The π population of C6 in the tetracyanoquinodimethane radical anion from density matrices under an energy cap

The tetracyanoquinodimethane radical anion, C₁₂H₄N₄⁻, has the SMILES N#CC(C#N)=C1C=CC(=C(C#N)C#N)C=C1 when neutral, whose order numbers its heavy atoms. It is held planar, with these (y, z) in Å and their images under y → −y and z → −z: N1 (−2.21, 4.21), C2 (−1.21, 3.61), C3 (0, 2.87), C6 (0, 1.44), C7 (1.21, 0.69). Hydrogens lie on the outer bisectors, with C–H = 1.09 Å. Ĥ is the Coulomb Hamiltonian of 7 of its 17 valence π electrons (98 electrons in all are frozen) in 8 orbitals: π₆² π₇² π₈² π₉¹ of Hartree–Fock (ROHF) in 6-31G, and the lowest 4 of the 7 virtual π combinations closest to the STO-3G space. Its rounded integrals define a finite-basis problem, not the continuum one. Energies are in mEh, with totals counted from E(ROHF) = −674.265 Eh. The spin-averaged Fock levels are π₆ −297 (18% each on C6 and C9), π₇ −270, π₈ −193 (24% each on C10 and C3), π₉ −31 (18% each on C10 and C3), π₁₀ 305 (27% each on C6 and C9), π₁₁ 321, π₁₂ 394 and π₁₃ 395. Percentages are uncertified weights of orbitals on atoms and, below, of vectors in excitations i → a of the ROHF determinant (only the largest are listed).

ψ is the lowest of 588 ²B₂g states (in D₂h), and A is the π population of C6, the number of electrons in its atomic orbital, averaged over its D₂h images. Operators are projected on these states. Atomic orbitals are the valence STO-3G functions, projected on all valence π orbitals, inactive ones included, and Löwdin-orthogonalized. Enclose ⟨A⟩ in ψ by semidefinite programs over the 316 elements of the spin-averaged one- and two-electron density matrices, given the electron number N, the spin S and an upper bound U on the energy. Only the mean of S² is imposed, which is weaker than working in the state of largest S_z. Bounds are rounded outwards. Widths are taken from the printed bounds; other table entries, intermediate steps and diagnostics use unrounded values.

The one-electron matrix of A has the rounded eigenvalues 0 (×6), 0.286, 0.287, and the frozen electrons add 0.418. Filling the unrounded ones from either end with 4 up spins and 3 down spins gives A₋ = 0.41 ≤ A ≤ A₊ = 1.57. Shell by shell, ROHF gives 0.4179 (frozen electrons) + 2×0.1794 (π₆) + 2×0.0165 (π₈) + 0.1064 (π₉) ≈ 0.916. Every state has ⟨O†O⟩ ≥ 0 for O ~ aa (D), a†a† (Q) and a†a (G), and ⟨O†O + OO†⟩ ≥ 0 for aaa (T1) and a†aa (T2). For O ~ a†a that keep its spin and spatial symmetry, the eigenstate ψ also obeys 4 Brillouin equations ⟨[Ĥ, O]⟩ = 0 (B) and, being the lowest, stability, ⟨[O†, [Ĥ, O]]⟩ ≥ 0 (St). So ⟨A⟩ lies between the extremes of A over all density matrices that pass these tests and have ⟨Ĥ⟩ ≤ U; no gap is needed. With U = −31.84, from full CI, verified dual solutions give these intervals, whose widths are in units of 0.0143, the distance from ROHF's 0.9162 to the uncertified true 0.9305:
conditions | largest block | seconds | energy ≥ | ⟨A⟩ | width
D and occupations ≤ 2 | 12 | 0.11 | −890 | [0.41, 1.57] | 81
DQ | 12 | 0.15 | −183 | [0.73, 1.16] | 30
DQG | 16 | 0.38 | −43 | [0.86, 1.00] | 9.8
DQG + B | 16 | 0.30 | −43 | [0.907, 0.961] | 3.8
DQG + T1 + T2 | 128 | 6.7 | −33.4 | [0.905, 0.956] | 3.6
DQG + T1 + T2 + B | 128 | 5.7 | −33.4 | [0.922, 0.941] | 1.3

B removes 61% of the DQG width. It cannot raise the energy bound, since the relaxed set is closed under orbital rotations. T1 and T2 take the distance from that bound to U from 11.16 to 1.56, for which a square-root law predicts a width of 0.14×√(1.56/11.16) ≈ 0.052; it is 0.051. Keeping occupations between 0 and 2, DQG + B gives [0.88, 0.99] without D, [0.88, 1.01] without Q and [0.76, 1.15] without G.

On states of this N and S, with the squares O†O sorted by O's spin, the DQG certificates read, with rounded multipliers, A − 0.86 ⪰ 0.00336(U − Ĥ) + squares, whose mean in ψ includes 33% from singlet G, 27% from triplet G and 16% from singlet Q; and 1.00 − A ⪰ 0.00283(U − Ĥ) + squares, whose mean in ψ includes 40% from singlet G, 25% from triplet G and 15% from singlet Q. DQG's extreme one-electron density matrices (uncertified) differ most in:
element | of A | at the minimum | in ψ | at the maximum
π₆–π₉ | 0.138 | −0.153 | 0.046 | 0.203
π₈–π₁₀ | 0.067 | −0.073 | −0.020 | 0.107
π₉ | 0.106 | 1.025 | 1.003 | 1.061
π₆ | 0.179 | 1.960 | 1.981 | 1.930
The minimum has |⟨[Ĥ, O]⟩| = 84 for the rotation of π₆ into π₉, and a violated doublet T2 condition, led by a†(π₉) a(π₇) a(π₁₁). The maximum has |⟨[Ĥ, O]⟩| = 110 for the rotation of π₈ into π₁₀, and a violated doublet T2 condition, led by a†(π₈) a(π₈) a(π₁₀).

Looser caps give these intervals, beside the extremes over genuine states under the same cap:
cap U | all ²B₂g states (uncertified) | DQG | DQG + B | DQG + B + St
none | – | [0.41, 1.57] | [0.41, 1.56] | [0.41, 1.53]
0 (ROHF) | [0.81, 1.04] | [0.79, 1.06] | [0.87, 1.00] | [0.87, 1.00]
−30.8 (CISD) | [0.909, 0.951] | [0.86, 1.00] | [0.906, 0.963] | [0.906, 0.963]
−31.84 (full CI) | [0.9290, 0.9320] | [0.86, 1.00] | [0.907, 0.961] | [0.907, 0.961]

Under the ROHF cap, DQG + B gives a narrower interval than perfect knowledge of which density matrices belong to states would. The ROHF value, 0.9162, is first excluded by DQG + T1 + T2 + B, and that proves that correlation in this space raises ⟨A⟩ by 0.005 to 0.025.